Onsager's lower bound for Hs²⁸⁺

The hassium ion Hs²⁸⁺ has 80 electrons and a fixed nucleus, with H = Σᵢ(−½∇ᵢ² − 108/rᵢ) + W (continuum, nonrelativistic, atomic units), where W sums 1/rᵢⱼ over 3160 pairs. Bound its lowest energy E by replacing W with a one-electron potential.

Bounds are rounded outwards (lower ones down, upper ones up). Gaps and percentages come from the printed numbers.

The Hartree–Fock determinant [Xe] 4f¹⁴ 5d¹⁰ 5f² ³H gives E ≤ −37248. Its repulsion, 11575, is a spherical Hartree energy of 12106 less X = 531 for exchange and self-interaction. Dropping W leaves hydrogenic shells with 2, 8, 18, 32 and 20 electrons, so E ≥ −108²(2/2 + 8/8 + 18/18 + 32/32 + 20/50) ≥ −51322.

Smear each electron into a unit cloud ∝ exp(−|x − xᵢ|²/s²). By Newton's theorem two clouds repel by at most 1/rᵢⱼ, and the 80 clouds minus any screening charge σ have positive Coulomb energy, a square that we drop. If σ is a sum of Gaussians with charges q and radii a,

W ≥ Σᵢu(rᵢ) − D,  u(r) = Σq erf(r/√(a² + s²))/r − 1/(√(2π)s),  D = ΣΣqq′/√(π(a² + a′²)).

The electrons are now independent, so E is at least the sum of the 80 lowest levels of −½∇² − 108/r + u, less D. One Gaussian, with q = 67.1, a = 0.17 and s = 0.044, makes u = 67.1 erf(r/√0.030836)/r − 1/(0.044√(2π)) and D = 67.1²/(0.17√(2π)) ≤ 10565.90. Sturm counts bound the levels from below, per electron: 1s² −5411.10, 2s² −1051.95, 2p⁶ −1047.48, 3s² −296.64, 3p⁶ −288.92, 3d¹⁰ −272.35, 4s² −112.66, 4p⁶ −106.84, 4d¹⁰ −94.24, 4f¹⁴ −72.25, 5s² −64.73, 5p⁶ −62.11, 5d¹⁰ −56.79, 5f² −48.57, so E ≥ −28248.70 − 10565.90 ≥ −38815.

Mean radii run from 0.014 to 0.63, so let each electron take, at each r, the allowed s that makes u largest. Each row refits the parameters (the first four rows start from the later ones), and its gap is measured from −37248.

Gaussians in σ | total charge | allowed widths | E ≥ | gap | gap/X | seconds
1 | 67.1 | 0.044 | −38815 | 1567 | 2.95 | 0.7
5 | 80.06 | 0.035 | −38266 | 1018 | 1.92 | 0.8
4 | 80.1 | 0.021, 0.068 | −37935 | 687 | 1.29 | 0.9
5 | 80 | 0.016, 0.038, 0.094 | −37851 | 603 | 1.14 | 0.9
1 | 63.5 | all | −38543 | 1295 | 2.44 | 0.5
2 | 75 | all | −37848 | 600 | 1.13 | 0.7
3 | 78.5 | all | −37776 | 528 | 0.994 | 2
4 | 79.8 | all | −37763 | 515 | 0.970 | 2
5 | 79.9 | all | −37762 | 514 | 0.968 | 2

Of the first row's gap, more Gaussians alone remove 35%, free widths alone 17%, and both 67%.

With the single width 0.035, (q, a) = (0.66, 0.034), (4.2, 0.043), (12.9, 0.078), (32, 0.19), (30.3, 0.46) gives D ≤ 11495.76 and, per electron, the lower bounds 1s² −5316.57, 2s² −993.58, 2p⁶ −979.84, 3s² −287.56, 3p⁶ −276.52, 3d¹⁰ −251.70, 4s² −104.54, 4p⁶ −98.66, 4d¹⁰ −86.45, 4f¹⁴ −68.55, 5s² −50.92, 5p⁶ −48.25, 5d¹⁰ −43.06, 5f² −36.16, so E ≥ −26770.08 − 11495.76 ≥ −38266.

The last row's (q, a) = (1.3, 0.012), (4.9, 0.033), (13.5, 0.082), (32, 0.2), (28.2, 0.47) gives D ≤ 11913.87 (the unrounded sum of self-energies near 56.2, 290, 887, 2043, 675 and cross terms near 205, 239, 234, 88.0, 844, 873, 331, 2255, 900, 1994). At a few radii, with one term for each Gaussian and the smeared electron's self-energy last, adding the terms as rounded:

r | best s | u(r) | screened charge 108 − ru
0.01 | 0.0099 | 83 + 156 + 184 + 180 + 68 − 40 = 631 | 101.7
0.02 | 0.013 | 58 + 141 + 180 + 180 + 68 − 31 = 596 | 96.1
0.05 | 0.021 | 25.9 + 91.1 + 161.1 + 175.9 + 67.4 − 19.0 = 502.4 | 82.9
0.1 | 0.034 | 13.0 + 48.9 + 120.0 + 164.6 + 66.5 − 11.7 = 401.3 | 67.9
0.2 | 0.057 | 6.5 + 24.5 + 67.2 + 132.2 + 63.4 − 7.0 = 286.8 | 50.6
0.5 | 0.14 | 2.60 + 9.80 + 27.00 + 63.76 + 47.98 − 2.85 = 148.29 | 33.9
1 | 0.35 | 1.30 + 4.90 + 13.50 + 31.99 + 27.75 − 1.14 = 78.30 | 29.7

Its lowest levels, beside those of the bare nucleus:

subshell | electrons | −108²/2n² | level ≥ | running sum
1s | 2 | −5832 | −5216.56 | −10433.12
2s | 2 | −1458 | −965.86 | −12364.84
2p | 6 | −1458 | −942.55 | −18020.14
3s | 2 | −648 | −280.62 | −18581.38
3p | 6 | −648 | −268.36 | −20191.54
3d | 10 | −648 | −244.88 | −22640.34
4s | 2 | −365 | −98.71 | −22837.76
4p | 6 | −365 | −92.61 | −23393.42
4d | 10 | −365 | −80.97 | −24203.12
4f | 14 | −365 | −64.58 | −25107.24
5s | 2 | −233 | −43.30 | −25193.84
5p | 6 | −233 | −40.51 | −25436.90
5d | 10 | −233 | −35.36 | −25790.50
5f | 2 | −233 | −28.56 | −25847.62

So E ≥ −25847.62 − 11913.87 ≥ −37762, and the gap of 514 is 1.4% of the upper bound's size and 4.4% of the repulsion. Deleting each Gaussian in turn, without refitting, costs 55, 356, 1186, 2523 and 732.

Evaluating each step in the determinant splits the gap (uncertified):

source | first row | last row
smearing | 655 | 224
square: clouds about their spherical mean | 389 | 285
square: that mean minus σ | 447 | 1
the rest: orbital relaxation, mesh and rounding | 76 | 4

The hole energy, u minus the potential of σ, stands in for exchange. Per electron:

orbital | ⟨r⟩ | s there | exchange | hole energy | ratio
1s | 0.014 | 0.011 | −38.2 | −58.4 | 1.5
2s | 0.058 | 0.023 | −16.2 | −28.1 | 1.7
2p | 0.049 | 0.021 | −16.2 | −31.1 | 1.9
3s | 0.14 | 0.043 | −8.55 | −15.5 | 1.8
3p | 0.13 | 0.041 | −8.43 | −16.3 | 1.9
3d | 0.12 | 0.038 | −8.31 | −17.2 | 2.1
4s | 0.30 | 0.082 | −4.72 | −8.61 | 1.8
4p | 0.29 | 0.079 | −4.57 | −8.79 | 1.9
4d | 0.28 | 0.076 | −4.32 | −8.93 | 2.1
4f | 0.26 | 0.071 | −3.94 | −9.05 | 2.3
5s | 0.56 | 0.16 | −2.32 | −4.45 | 1.9
5p | 0.57 | 0.17 | −2.16 | −4.41 | 2.0
5d | 0.59 | 0.17 | −1.82 | −4.24 | 2.3
5f | 0.63 | 0.19 | −1.63 | −3.92 | 2.4

Summed over the determinant's electrons, hole energies overshoot exchange by 40, 113, 150, 151 and 47 in shells n = 1, 2, 3, 4 and 5. The gap is 19 times the 5f orbital's binding energy, 27.2, far too coarse for ionization energies.